The magnetization curve of the spin-1 XXZ two-leg ladder

Each cell n ∈ ℤ has spins aₙ and bₙ of length 1 (ħ = 1), and

H = H₀ − h Sᶻ_total, with H₀ = Σₙ [aˣₙaˣₙ₊₁ + aʸₙaʸₙ₊₁ + bˣₙbˣₙ₊₁ + bʸₙbʸₙ₊₁ + 0.25 (aᶻₙaᶻₙ₊₁ + bᶻₙbᶻₙ₊₁) + 1.5 (aˣₙbˣₙ + aʸₙbʸₙ) + 0.375 aᶻₙbᶻₙ].

Bound M, the ground state's Sᶻ per cell, for h ≥ 0.

Bounds on energies, M and h are rounded outwards (lower ones down, upper ones up). Widths come from the printed bounds.

Let e(h) be the ground-state energy per cell. At h = 2.8, the translates of

K = aˣ₁aˣ₂ + aʸ₁aʸ₂ + bˣ₁bˣ₂ + bʸ₁bʸ₂ + 0.25 aᶻ₁aᶻ₂ + 0.25 bᶻ₁bᶻ₂ + 0.75 (aˣ₁bˣ₁ + aʸ₁bʸ₁) + 0.75 (aˣ₂bˣ₂ + aʸ₂bʸ₂) + 0.1875 aᶻ₁bᶻ₁ + 0.1875 aᶻ₂bᶻ₂ − 1.4 aᶻ₁ − 1.4 aᶻ₂ − 1.4 bᶻ₁ − 1.4 bᶻ₂

add up to H. The lowest sectors of K begin at −5.349 for total Sᶻ = 1 (16 states), −5.729 for 2 (10), −5.5125 for 3 (4) and −4.725 for 4 (1). So e(2.8) ≥ −5.729.

Below, L ≤ e comes in the same way from clusters of up to seven spins, with optimized weights. These are separate certificates, which are not printed, and L(2.8) = −5.549 improves on the bound from K. A matrix-product state with ⟨H₀⟩ ≤ ε and magnetization m (both rounded safely) gives e ≤ U = ε − hm, rounded up. Reversing all spins shows that M ≥ 0 for h > 0. A ground state at h is a trial state at h′, so (h′ − h)M ≤ U(h) − L(h′), and the best h′ on each side gives the last column. A cluster certificate proves M = 2 for h > 4.376.

h | ε | m | U | L | proved M
0 | −3.8814 | 0 | −3.8814 | −3.993 | within ±0.30
0.4 | −3.8501 | 0.1565 | −3.9127 | −4.016 | 0 to 0.45
0.8 | −3.7549 | 0.315 | −4.0069 | −4.116 | 0.01 to 0.61
1.2 | −3.5933 | 0.4765 | −4.1651 | −4.265 | 0.18 to 0.76
1.6 | −3.3622 | 0.6415 | −4.3886 | −4.488 | 0.34 to 0.92
2 | −3.0583 | 0.8102 | −4.6787 | −4.773 | 0.51 to 1.09
2.4 | −2.6786 | 0.9828 | −5.0373 | −5.119 | 0.68 to 1.24
2.8 | −2.2196 | 1.1592 | −5.4653 | −5.549 | 0.86 to 1.41
3.2 | −1.6767 | 1.3402 | −5.9653 | −6.028 | 1.05 to 1.58
3.6 | −1.0423 | 1.5267 | −6.5384 | −6.595 | 1.27 to 1.74
4 | −0.2954 | 1.7231 | −7.1878 | −7.233 | 1.48 to 1.85
4.4 | 0.875 | 2 | −7.925 | −7.925 | 2

The trial magnetization rises at every step of this grid until it saturates.

At h = 2, the rows 1.2 and 2.8 give (−4.265 + 4.6787)/0.8 ≤ M ≤ (−4.6787 + 5.549)/0.8. That interval depends on the cluster (a run of sites in the order a₁, b₁, a₂, …) as follows.

best of up to three clusters of each length, by the sum of both L | L(1.2) | L(2.8) | M(2) | width, as a part of saturation | time
a₁…b₂ | −4.549 | −5.729 | 0.16 to 1.32 | 58% | 0.08 s
a₁…a₃ | −4.41 | −5.634 | 0.33 to 1.20 | 44% | 0.2 s
a₁…b₃ | −4.284 | −5.556 | 0.49 to 1.10 | 31% | 0.5 s
first table (up to 7 spins) | −4.265 | −5.549 | 0.51 to 1.09 | 29% | 3 s

The rounded table can't prove an exactly flat plateau, but it limits how wide one can be. A state of magnetization M has ⟨H₀⟩ ≥ L + hM for every row of the first table. To be a ground state it must lie at or below every trial energy, which is possible only between the fields listed here for chosen values of M.

M | ⟨H₀⟩ ≥ | lowest h | highest h
0 | −3.993 | 0 | (−3.7549 + 3.993)/0.315 ≤ 0.76
1 | −2.719 | (−2.719 + 3.3622)/(1 − 0.6415) ≥ 1.79 | (−1.6767 + 2.719)/(1.3402 − 1) ≤ 3.07